Is the CCSD density matrix that of any state? The methaniminium ion (H₂CNH₂⁺) with its H1–C–N–H3 dihedral at 70°, (8e, 8o)

The model geometry is planar C2v, with these bond lengths in Å: C–N 1.28; C–H1, C–H2 1.09; N–H3, N–H4 1.02. Angles: H1–C–N 120°, H3–N–C 122°. From there the two halves turn rigidly about C–N, until the dihedral H1–C–N–H3 is 70°. H is the Coulomb Hamiltonian of 8 electrons in the 8 natural orbitals of a ¹A CASSCF/cc-pVDZ solution, with 4 inner orbitals (3 a, 1 b) kept full. This finite model is defined by its integrals in double precision, and its lower bounds say nothing about the continuum.

Orbitals (C2 labels; main atomic weights):
1 (a): σ(C–N, N–H); N 2s 56%, C 2p 23%
2 (a): σ(C–N, N–H); N 2p 58%, H3/H4 1s 20%
3 (b): σ(N–H); N 2p 65%, H3/H4 1s 32%
4 (b): π(C–N); N 2p 75%, C 2p 23%
5 (b): π*(C–N); C 2p 59%, N 2p 21%, non-valence 17%
6 (a): σ*(N–H); H3/H4 1s 59%, N 2s 20%
7 (b): σ*(N–H); H3/H4 1s 55%, N 2p 31%, non-valence 11%
8 (a): σ*(C–N); C 2p 33%, N 2p 23%, C 2s 22%

The determinant Φ with occupations |22220000⟩ lies at −94.2979 hartree. E is H's lowest singlet eigenvalue, in millihartree (mEh) from there, and −E will be called the correlation energy. Which positivity conditions do the CCSD moments break, and does that take the CCSD energy below E?

Energy bounds are rounded outwards (lower ones down, upper ones up), and the Hartree–Fock, MP2, CCSD and CCSD(T) energies towards E. The bounds' gaps, and the percentages that follow, come from the printed numbers.

⟨H⟩ is linear in the one- and two-electron density matrices (the moments), so its minimum under conditions that every state obeys is a lower bound, here certified in interval arithmetic. The minimizing moments are called the optimum. With annihilators a, occupations n = a†a and their total N, ⟨B†B⟩ ≥ 0 for any linear combination B of monomials aa (D), a†a† (Q) or a†a (G). For aaa (T1) or a†aa (T2), the three-electron terms cancel in ⟨B†B + BB†⟩ ≥ 0. The moments are spin-invariant, and obey the sum rules ⟨X(N − 8)⟩ = ⟨XS_z⟩ = 0 for X = 1 or a†a.

Full CI (900 ¹A functions) gives a state Ψ with the leading weights |22220000⟩ 0.947, |22202000⟩ 0.016, |21211001⟩ 0.0045, |21120110⟩ 0.0038, |22111010⟩ 0.0036, |12211001⟩ 0.0034. Ψ proves E ≤ −117.134 and is numerically exact, so a lower bound's gap to that is its own slack. MP2, CCSD (iterated from the CISD amplitudes) and CCSD(T) are floating-point values for the same H, on the restricted Hartree–Fock solution that Φ relaxes to. Its HOMO–LUMO gap is 0.79 hartree. In mEh from Φ, it lies at −0.695, MP2 at −103.090, CCSD at −116.249 and CCSD(T) at −116.581.

The CCSD moments are symmetrized matrix elements between its left (Λ) and right states. They obey the sum rules and give its energy, but since the two states differ, squares need not be positive. Like the optima, they are uncertified. In this selection, n with no arrow counts both spins, and S is an orbital's spin.
rounded mean of | Ψ | CCSD | DQG+T1+T2 | DQG
n₁ | 1.985 | 1.985 | 1.984 | 1.979
n₂ | 1.978 | 1.979 | 1.978 | 1.976
n₃ | 1.978 | 1.978 | 1.978 | 1.976
n₄ | 1.950 | 1.951 | 1.949 | 1.942
n₅ | 0.050 | 0.048 | 0.050 | 0.057
n₆ | 0.021 | 0.020 | 0.021 | 0.024
n₇ | 0.020 | 0.020 | 0.020 | 0.024
n₈ | 0.019 | 0.019 | 0.019 | 0.022
a†₅↑a†₅↓a₄↓a₄↑ | −0.125 | −0.123 | −0.125 | −0.131
a†₇↑a†₇↓a₃↓a₃↑ | −0.059 | −0.059 | −0.059 | −0.065
a†₆↑a†₆↓a₂↓a₂↑ | −0.040 | −0.040 | −0.041 | −0.042
S₄·S₅ | −0.008 | −0.008 | −0.008 | −0.006
S₃·S₇ | −0.005 | −0.005 | −0.005 | −0.005

An eigenvalue is the least value of a condition's mean square over B with coefficients of norm 1. For the CCSD moments:
condition | eigenvalue | its operator B
D | −0.00010 | 0.88 a₅↓a₅↑ − 0.27 a₆↓a₆↑ − 0.25 a₇↓a₇↑ + 0.17 a₇↓a₅↑ − 0.17 a₇↑a₅↓ + …
Q | −0.00009 | 0.84 a†₄↑a†₄↓ − 0.35 a†₂↑a†₂↓ − 0.30 a†₃↑a†₃↓ − 0.17 a†₁↑a†₁↓ − 0.13 a†₃↑a†₄↓ + …
G | −0.00009 | 0.70 a†₄↑a₅↓ + 0.46 a†₃↑a₇↓ + 0.34 a†₂↑a₆↓ + 0.24 a†₄↑a₇↓ − 0.22 a†₁↑a₆↓ + …
T1 | above −10⁻⁵ | –
T2 | −0.00008 | 0.53 n₅↑a₄↑ + 0.29 n₅↓a₄↑ + 0.25 n₈↑a₄↑ + 0.24 a†₅↓a₅↑a₄↓ − 0.19 a†₈↑a₅↑a₂↑ + …

CCSD violates D, for example on orbitals 3 [σ(N–H)], 4 [π(C–N)], 5 [π*(C–N)] and 7 [σ*(N–H)]. Take B₁ = a₄↑a₃↑ and B₂ = a₇↑a₅↑.
rounded mean of | Ψ | CCSD
B₁†B₁ = n₃↑n₄↑ | 0.964633 | 0.965292
B₂†B₂ = n₅↑n₇↑ | 0.000739 | 0.000374
B₁†B₂ = a†₃↑a†₄↑a₇↑a₅↑ | −0.019980 | −0.019414
In the last column the cross term's size exceeds the Cauchy–Schwarz limit √(0.965292×0.000374) = 0.019001. For B = B₁ + 44B₂, ⟨B†B⟩ = 0.965292 + 1936×0.000374 − 88×0.019414 = −0.019076, against 0.637097 in Ψ.

CCSD violates Q, for example on orbitals 3 [σ(N–H)], 4 [π(C–N)], 5 [π*(C–N)] and 7 [σ*(N–H)]. Take B₁ = a†₅↑a†₇↑ and B₂ = a†₃↑a†₄↑.
rounded mean of | Ψ | CCSD
B₁†B₁ = (1−n₅↑)(1−n₇↑) = 1 − n₅↑ − n₇↑ + n₅↑n₇↑ | 0.965788 | 0.966456
B₂†B₂ = (1−n₃↑)(1−n₄↑) = 1 − n₃↑ − n₄↑ + n₃↑n₄↑ | 0.000759 | 0.000370
B₁†B₂ = a₇↑a₅↑a†₃↑a†₄↑ = a†₃↑a†₄↑a₇↑a₅↑ | −0.019980 | −0.019414
In the last column the cross term's size exceeds the Cauchy–Schwarz limit √(0.966456×0.000370) = 0.018910. For B = B₁ + 44B₂, ⟨B†B⟩ = 0.966456 + 1936×0.000370 − 88×0.019414 = −0.025656, against 0.676972 in Ψ.

CCSD violates G, for example on orbitals 3 [σ(N–H)], 4 [π(C–N)], 5 [π*(C–N)] and 7 [σ*(N–H)]. Take B₁ = a†₅↑a₃↓, B₂ = a†₃↑a₅↓ and B₃ = a†₄↑a₇↓.
rounded mean of | Ψ | CCSD
B₁†B₁ = n₃↓(1−n₅↑) = n₃↓ − n₃↓n₅↑ | 0.965821 | 0.966498
B₂†B₂ = (1−n₃↑)n₅↓ = n₅↓ − n₃↑n₅↓ | 0.001862 | 0.001479
B₃†B₃ = (1−n₄↑)n₇↓ = n₇↓ − n₄↑n₇↓ | 0.001660 | 0.001306
B₁†B₂ = a†₃↓a₅↑a†₃↑a₅↓ = −a†₃↑a†₃↓a₅↓a₅↑ | 0.008337 | 0.008257
B₁†B₃ = a†₃↓a₅↑a†₄↑a₇↓ = a†₃↓a†₄↑a₇↓a₅↑ | −0.035638 | −0.035122
B₂†B₃ = a†₅↓a₃↑a†₄↑a₇↓ = −a†₄↑a†₅↓a₇↓a₃↑ | −0.000552 | −0.000557
For B = B₁ + 5B₂ + 27B₃, the last column gives ⟨B†B⟩ = 0.966498 + 25×0.001479 + 729×0.001306 + 10×0.008257 − 54×0.035122 − 270×0.000557 = −0.008861, against 0.232389 in Ψ.

The lower bounds L are:
conditions | L | gap over −E | seconds
DQ | −765.582 | 554% | 0.2
DQG | −131.884 | 13% | 0.4
DQG+T1 | −121.443 | 3.7% | 0.9
DQG+T1+T2 | −117.551 | 0.36% | 6.2
Each comes with an identity ⟨H⟩ − L = a sum of squares, which holds for any moments that obey the sum rules. Split by condition, the certificates found give, in mEh:
certificate | moments | D | Q | G | T1 | T2 | rounding | ⟨H⟩ − L
DQ | Ψ | 342.133 | 306.313 | – | – | – | 0.002 | 648.448
DQ | CCSD | 342.858 | 306.475 | – | – | – | 0.000 | 649.333
DQG | Ψ | 1.196 | 1.658 | 11.894 | – | – | 0.002 | 14.750
DQG | CCSD | 1.185 | 1.632 | 12.818 | – | – | 0.000 | 15.635
DQG+T1 | Ψ | 0.072 | 0.122 | 1.581 | 2.533 | – | 0.001 | 4.309
DQG+T1 | CCSD | 0.014 | 0.070 | 2.569 | 2.542 | – | −0.001 | 5.194
DQG+T1+T2 | Ψ | 0.002 | 0.007 | 0.166 | 0.000 | 0.241 | 0.001 | 0.417
DQG+T1+T2 | CCSD | 0.000 | −0.001 | 0.717 | 0.000 | 0.587 | −0.001 | 1.302

CCSD is at least 0.885 mEh above E (about 0.76% of −E), although no state has its moments. CCSD(T) is at least 0.553 mEh above E (about 0.47% of −E). MP2 is at least 14.044 mEh above E (about 12% of −E).